Bounds on the charge gap of catechol in the Pariser–Parr–Pople model

The molecule is C₆H₆O₂, with the SMILES Oc1ccccc1O. Its eight heavy atoms, numbered in that order, have one π orbital each, and the eight bonds are 1–2–…–8 and 2–7. The Hamiltonian is H = −t Σ hᵢⱼ + Σ εᵢnᵢ + U Σ nᵢ↑nᵢ↓ + Σ Vᵢⱼ(nᵢ − zᵢ)(nⱼ − zⱼ), where hᵢⱼ = Σσ (c†ᵢσ cⱼσ + h.c.) hops along a bond. Here t = 2.4 eV and U = 11.26 eV. The site energy εᵢ is −12 eV on oxygens 1 and 8, and 0 elsewhere. The core charge zᵢ is 2 on atoms 1 and 8, and 1 elsewhere. The geometry is idealized as flat, with bonds of 1.4 Å, regular rings and radial bonds from the rings. The last sum has each pair of atoms once. At r Å apart, Vᵢⱼ is Ohno's form U/√(1 + (Ur/14.4)²) rounded to 0.01 eV, which at the shortest distances gives 7.59 eV at 1.40 Å, 5.25 eV at 2.425 Å and 4.68 eV at 2.80 Å.

E(N) is the lowest energy of this finite lattice model with N π electrons and any spin. We bound Δ = E(11) + E(9) − 2E(10), the model's ionization energy less its electron affinity.

Bounds are rounded outwards (lower ones down, upper ones up). Differences and percentages come from the printed numbers.

The Hückel levels are −12.593, −12.402, −4.584, −2.309, −2.094, 2.471, 2.589 and 4.923 eV, so 10 free electrons close a shell below a gap of 4.565 eV. Atom by atom, the frontier orbitals are (0.12, −0.52, −0.06, 0.46, 0.46, −0.06, −0.52, 0.12) at −2.094 eV and (0.05, −0.31, 0.57, −0.28, −0.28, 0.57, −0.31, 0.05) at 2.471 eV. The interaction alone is least for occupations such as 12111120, 12111121 and 12121121, with 9, 10 and 11 electrons.

energy | N = 9 | N = 10 | N = 11 | second difference
free electrons | −65.870 | −67.964 | −65.493 | 4.565
least interaction energy | 0.95 | 9.11 | 23.35 | 6.08
best determinant found (upper bounds) | −42.269 | −40.252 | −28.589 | 9.646
Lanczos vector (upper bounds) | −42.994 | −41.055 | −29.252 | 9.864

The Lanczos vectors have spins 1/2, 0 and 1/2. To prove Δ > 0, lower bounds on E(9) and E(11) must add up to more than 2×(−41.055) = −82.110 eV. For each N we minimize ⟨H⟩ over moments for which ⟨A†B⟩ is a positive semidefinite matrix and ⟨A†(Σnᵢ − N)⟩ = 0, averaging over the symmetry (1↔8, 2↔7, 3↔6, 4↔5), and verify the dual solution in interval arithmetic. For N = 9 and 11 every multiplet has a member with total Sᶻ = ½, so that is fixed too. Rung 0 draws A and B from 1, cᵢσ, nᵢ, nᵢ↑nᵢ↓, cᵢ↑cᵢ↓ and the spins Sᵢ, and each later rung adds a family, all together with adjoints, spin-rotated images and i ↔ j.

rung | added | most moments | seconds | E(9) ≥ | E(10) ≥ | E(11) ≥ | Δ ≥ | Δ ≤
0 | – | 208 | 0.4 | −48.128 | −46.238 | −33.520 | 0.462 | 20.230
1 | nᵢ↓cᵢ↑ on the 8 atoms | 296 | 0.5 | −46.170 | −44.056 | −32.256 | 3.684 | 15.866
2 | c†c and cc on all 28 pairs (the D, Q and G conditions) | 1796 | 52 | −43.168 | −41.191 | −29.439 | 9.503 | 10.136
3 | Sᶻᵢcⱼ↑ + S⁻ᵢcⱼ↓ on the 8 bonds | 2000 | 58 | −43.167 | −41.191 | −29.439 | 9.504 | 10.136
4 | nᵢcⱼ↑ on the 8 bonds | 2378 | 67 | −43.162 | −41.187 | −29.431 | 9.517 | 10.128
5 | c†ⱼ↓cᵢ↑cᵢ↓ on the 8 bonds | 2890 | 74 | −43.153 | −41.177 | −29.409 | 9.548 | 10.108
6 | Sᶻᵢcₖ↑ + S⁻ᵢcₖ↓ on the 10 pairs i, k two bonds apart | 3780 | 126 | −43.142 | −41.165 | −29.398 | 9.570 | 10.084

Rung 0 is the first to prove Δ > 0. By the last, 10 electrons are favoured over both 9 and 11 for every chemical potential between −41.055 + 43.142 = 2.087 and −29.398 + 41.055 = 11.657 eV. From rung 2 on, the interaction provably widens the free gap of 4.565 eV. The last brackets on the three energies are 0.148, 0.110 and 0.146 eV wide, which makes that on Δ 0.514 eV wide, or 5.2% of the trial states' |Δ|.

Rung 5 gives these bounds when it is told less about the sector.

rung 5 with | E(9) ≥ | E(10) ≥ | E(11) ≥ | Δ ≥ | Δ ≤
no condition on Sᶻ | −43.253 | −41.177 | −29.501 | 9.356 | 10.108
only ⟨Σnᵢ⟩ = N | −43.257 | −41.178 | −29.503 | 9.350 | 10.110

These are some of the last rung's uncertified moments, with the symmetry-averaged trial states' in brackets.

moment | N = 9 | N = 10 | N = 11
⟨n₁⟩ | 1.664 (1.669) | 1.901 (1.903) | 1.945 (1.944)
⟨n₂⟩ | 0.946 (0.937) | 1.032 (1.031) | 1.141 (1.112)
⟨n₃⟩ | 1.011 (1.017) | 1.048 (1.048) | 1.271 (1.334)
⟨n₄⟩ | 0.879 (0.877) | 1.019 (1.018) | 1.143 (1.110)
Σ⟨nᵢ↑nᵢ↓⟩ | 2.394 (2.443) | 3.097 (3.130) | 3.661 (3.720)